The dipole moment μ_z of HOS⁺ from density matrices under an energy cap

HOS⁺ lies in the yz plane, with z pointing from O to S and H on the +y side. It has O–H = 1.00 Å, O–S = 1.55 Å and ∠HOS = 116°. Ĥ is the Coulomb Hamiltonian of 10 electrons (14 more are frozen) in 8 orbitals: 7a′² 8a′² 9a′² 2a″² 10a′² of Hartree–Fock (RHF) in cc-pVDZ, and the 3 virtual combinations closest to the STO-3G space. Its rounded integrals define a finite-basis problem, not the continuum one. Energies are in mEh, with totals counted from E(RHF) = −472.557 Eh. The Fock levels are 7a′ −1249 (56% on S), 8a′ −1025 (58% on O), 9a′ −923 (58% on O), 2a″ −889 (81% on O), 10a′ −694 (88% on S), 3a″ −283 (81% on S), 11a′ 33 (58% on S) and 12a′ 223 (58% on H). Percentages are uncertified weights of orbitals on atoms and, below, of vectors in excitations i → a of the RHF determinant (only the largest are listed).

ψ is the lowest of 616 ¹A′ states (in Cs), and A is the dipole moment μ_z, Σqz over all charges q, about the centre of nuclear charge (in D). Operators are projected on these states. Enclose ⟨A⟩ in ψ by semidefinite programs over the 616 elements of the one- and two-electron density matrices, given the electron number N, the spin S and an upper bound U on the energy. Bounds are rounded outwards. Widths are taken from the printed bounds; other table entries, intermediate steps and diagnostics use unrounded values.

The one-electron matrix of A has the rounded eigenvalues −5.22, −2.89, −2.58, −0.13, 4.5, 4.52, 5.26, 6.93, and the frozen electrons add −11.00. Filling the unrounded ones from either end with 5 pairs gives A₋ = −23.7 ≤ A ≤ A₊ = 31.2. Shell by shell, RHF gives −10.998 (frozen electrons) + 2×0.960 (7a′) + 2×2.222 (8a′) + 2×1.161 (9a′) + 2×3.392 (2a″) − 2×2.054 (10a′) ≈ 0.36. Every state has ⟨O†O⟩ ≥ 0 for O ~ aa (D), a†a† (Q) and a†a (G), and ⟨O†O + OO†⟩ ≥ 0 for aaa (T1). For O ~ a†a that keep its spin and spatial symmetry, the eigenstate ψ also obeys 16 Brillouin equations ⟨[Ĥ, O]⟩ = 0 (B) and, being the lowest, stability, ⟨[O†, [Ĥ, O]]⟩ ≥ 0 (St). So ⟨A⟩ lies between the extremes of A over all density matrices that pass these tests and have ⟨Ĥ⟩ ≤ U; no gap is needed. With U = −80.78, from full CI, verified dual solutions give these intervals, whose widths are in units of 0.548, the distance from RHF's 0.363 to the uncertified true −0.185:
conditions | largest block | seconds | energy ≥ | ⟨A⟩ | width
D and occupations ≤ 2 | 24 | 0.28 | −6180 | [−23.4, 25.9] | 90
DQ | 24 | 0.48 | −693 | [−8.2, 10.4] | 34
DQG | 40 | 1.2 | −93 | [−1.7, 1.4] | 5.7
DQG + B | 40 | 1.1 | −93 | [−0.9, 0.5] | 2.6
DQG + T1 | 94 | 3.3 | −87.6 | [−1.3, 1.0] | 4.2
DQG + T1 + B | 94 | 2.3 | −87.6 | [−0.69, 0.30] | 1.8

B removes 55% of the DQG width. It cannot raise the energy bound, since the relaxed set is closed under orbital rotations. T1 takes the distance from that bound to U from 12.22 to 6.82, for which a square-root law predicts a width of 3.1×√(6.82/12.22) ≈ 2.3; it is 2.3. Keeping occupations between 0 and 2, DQG + B gives [−1.0, 0.5] without D, [−2.0, 1.4] without Q and [−5.9, 7.6] without G.

On states of this N and S, with the squares O†O sorted by O's spin, the DQG certificates read, with rounded multipliers, A + 1.7 ⪰ 0.0630(U − Ĥ) + squares, whose mean in ψ includes 65% from singlet G, 14% from triplet G and 11% from singlet Q; and 1.4 − A ⪰ 0.0616(U − Ĥ) + squares, whose mean in ψ includes 66% from singlet G, 14% from triplet G and 12% from singlet Q. DQG's extreme one-electron density matrices (uncertified) differ most in:
element | of A | at the minimum | in ψ | at the maximum
2a″–3a″ | 2.57 | −0.239 | −0.118 | 0.004
9a′–11a′ | 2.66 | −0.012 | 0.037 | 0.107
8a′–11a′ | 1.55 | −0.002 | 0.043 | 0.086
2a″ | 3.39 | 1.868 | 1.931 | 1.954
The minimum has |⟨[Ĥ, O]⟩| = 180 for the rotation of 2a″ into 3a″, and a violated doublet T1 condition, led by a(8a′) a(2a″) a(12a′). The maximum has |⟨[Ĥ, O]⟩| = 170 for the rotation of 9a′ into 11a′, and a violated doublet T1 condition, led by a(7a′) a(11a′) a(9a′).

Looser caps give these intervals, beside the extremes over genuine states under the same cap:
cap U | all ¹A′ states (uncertified) | DQG | DQG + B | DQG + B + St
none | – | [−23.7, 31.2] | [−22.6, 29.8] | [−10.9, 13.3]
0 (RHF) | [−4.0, 3.6] | [−4.3, 4.0] | [−2.4, 1.7] | [−2.4, 1.7]
−74.7 (CISD) | [−1.3, 0.9] | [−2.0, 1.7] | [−1.1, 0.6] | [−1.1, 0.6]
−80.78 (full CI) | [−0.219, −0.151] | [−1.7, 1.4] | [−0.9, 0.5] | [−0.9, 0.5]

Under the RHF and CISD caps, DQG + B gives a narrower interval than perfect knowledge of which density matrices belong to states would. With no cap, B and St leave 44% of DQG's interval, and B alone 95%. The RHF value, 0.363, is first excluded by DQG + T1 + B, and that proves that correlation in this space lowers ⟨A⟩ by 0.06 to 1.06 D. The sign of ⟨A⟩ is left open.